Three to six bosons of nucleon mass with a two-Yukawa force: energy bounds

N bosons of nucleon mass move in the three-dimensional continuum at zero total momentum, with H = Σpᵢ²/2m + Σv(rᵢⱼ) and
v(r) = 400 exp(−3.5r)/r − 164 exp(−1.1r)/r.
Energies are in MeV and lengths in fm, with ħ²/m = 41.47. N = 3 and 4 model the triton and ⁴He, whose spin and isospin allow a symmetric function of space; N = 5 and 6 are not nuclei. Bound the ground-state energy E for N = 3 to 6, and decide which clusters are stable.

Bounds and ranges are rounded outwards (lower ends down, upper ends up), with pair levels rounded down, and ⟨h⟩ and its terms up. Percentages come from the printed numbers, and those after ≤ are rounded up.

Pair bounds. E is at least the number of pairs times the lowest level of h = −a∇² + v. Dropping each pair's overall motion gives a = 41.47/(N − 1); the Hall–Post identity Σ(pᵢ − pⱼ)² = NΣpᵢ² − (Σpᵢ)² drops nothing and gives a = 82.94/N. From above, exp(−Σrᵢⱼ²/2Ns) gives each pair ⟨h⟩ = 3a/4s + ⟨v⟩. Percentages are gaps to the best upper bound, relative to its size.

N = 3. With a = 20.735, E ≥ 3 × (−6.65) = −19.95 (144%); with a ≈ 27.65, E ≥ 3 × (−3.27) = −9.81 (20%, 0.02 s). At s = 1.99, E ≤ 3 × (10.42 − 11.84) = −4.26; a function of Σrᵢⱼ² reaches −6.50.

N = 4. With a ≈ 13.82, E ≥ 6 × (−12.27) = −73.62 (112%); with a = 20.735, E ≥ 6 × (−6.65) = −39.90 (15%, 0.02 s). At s = 1.3, E ≤ 6 × (11.97 − 16.66) = −28.14; a function of Σrᵢⱼ² reaches −30.04.

N = 5. With a ≈ 10.37, E ≥ 10 × (−16.48) = −164.80 (94%); with a = 16.588, E ≥ 10 × (−9.67) = −96.70 (14%, 0.02 s). At s = 1.04, E ≤ 10 × (11.97 − 19.35) = −73.80; a function of Σrᵢⱼ² reaches −75.27.

N = 6. With a = 8.294, E ≥ 15 × (−19.8) = −297.0 (84%); with a ≈ 13.82, E ≥ 15 × (−12.3) = −184.5 (15%, 0.01 s). At s = 0.9, E ≤ 15 × (11.52 − 21.06) = −143.10; a function of Σrᵢⱼ² reaches −144.09.

Upper bounds from sums of K Gaussians exp(−Σcᵢⱼrᵢⱼ²), symmetrized as needed:
system | K | E ≤ | gap to the best lower bound | time
N = 3 | 1 | −4.268 | 68% | 0.01 s
N = 3 | 4 | −8.039 | 22% | 0.1 s
N = 3 | 12 | −8.172 | 20% | 0.6 s
N = 3 | 32 | −8.178 | 20% | 4.5 s
N = 4 | 1 | −28.23 | 34% | 0.02 s
N = 4 | 4 | −34.44 | 16% | 0.5 s
N = 4 | 10 | −34.77 | 15% | 3.7 s
N = 4 | 24 | −34.79 | 15% | 17 s
N = 5 | 1 | −73.97 | 27% | 0.04 s
N = 5 | 2 | −83.43 | 16% | 0.9 s
N = 5 | 6 | −84.86 | 14% | 12 s
N = 5 | 14 | −85.06 | 14% | 49 s
N = 6 | 1 | −143.1 | 26% | 0.4 s
N = 6 | 2 | −159.1 | 16% | 16 s
N = 6 | 4 | −160.6 | 15% | 54 s
N = 6 | 7 | −161.0 | 15% | 174 s
Temple's inequality is not used, as it needs ⟨H²⟩, which for this potential and these states was not available in closed form.

Uncertified moments, in h's lowest level / in the last trial state:
N | ⟨T⟩ | rms r | R: probability of r < R
3 | 30.94 / 30.95 | 2.971 / 2.775 | 0.96: 0.099 / 0.091; 2.1: 0.486 / 0.481; 5.6: 0.951 / 0.971
4 | 77.41 / 75.84 | 2.131 / 2.033 | 0.81: 0.100 / 0.092; 1.7: 0.520 / 0.502; 3.8: 0.949 / 0.970
5 | 140.3 / 132.3 | 1.784 / 1.753 | 0.74: 0.101 / 0.094; 1.4: 0.478 / 0.442; 3.1: 0.949 / 0.965
6 | 217.6 / 197.1 | 1.588 / 1.602 | 0.69: 0.098 / 0.092; 1.3: 0.492 / 0.441; 2.7: 0.948 / 0.957
Dividing ⟨h⟩'s excess by h's even-parity gap bounds the chance that a pair is outside that level: (−2.726 + 3.27)/3.27 ≤ 17% for N = 3, (−5.798 + 6.65)/6.65 ≤ 13% for N = 4, (−8.506 + 9.67)/9.67 ≤ 13% for N = 5 and (−10.73 + 12.3)/12.3 ≤ 13% for N = 6.

Results. Two particles have energy in [−0.29478, −0.29477] MeV. For N = 3, −9.81 ≤ E ≤ −8.178: it is 7.8 to 9.6 MeV below its lowest break-up threshold. For N = 4, −39.90 ≤ E ≤ −34.79: it is 24.9 to 31.8 MeV below its lowest break-up threshold. For N = 5, −96.70 ≤ E ≤ −85.06: it is 45 to 62 MeV below its lowest break-up threshold. For N = 6, −184.5 ≤ E ≤ −161.0: it is 64 to 100 MeV below its lowest break-up threshold.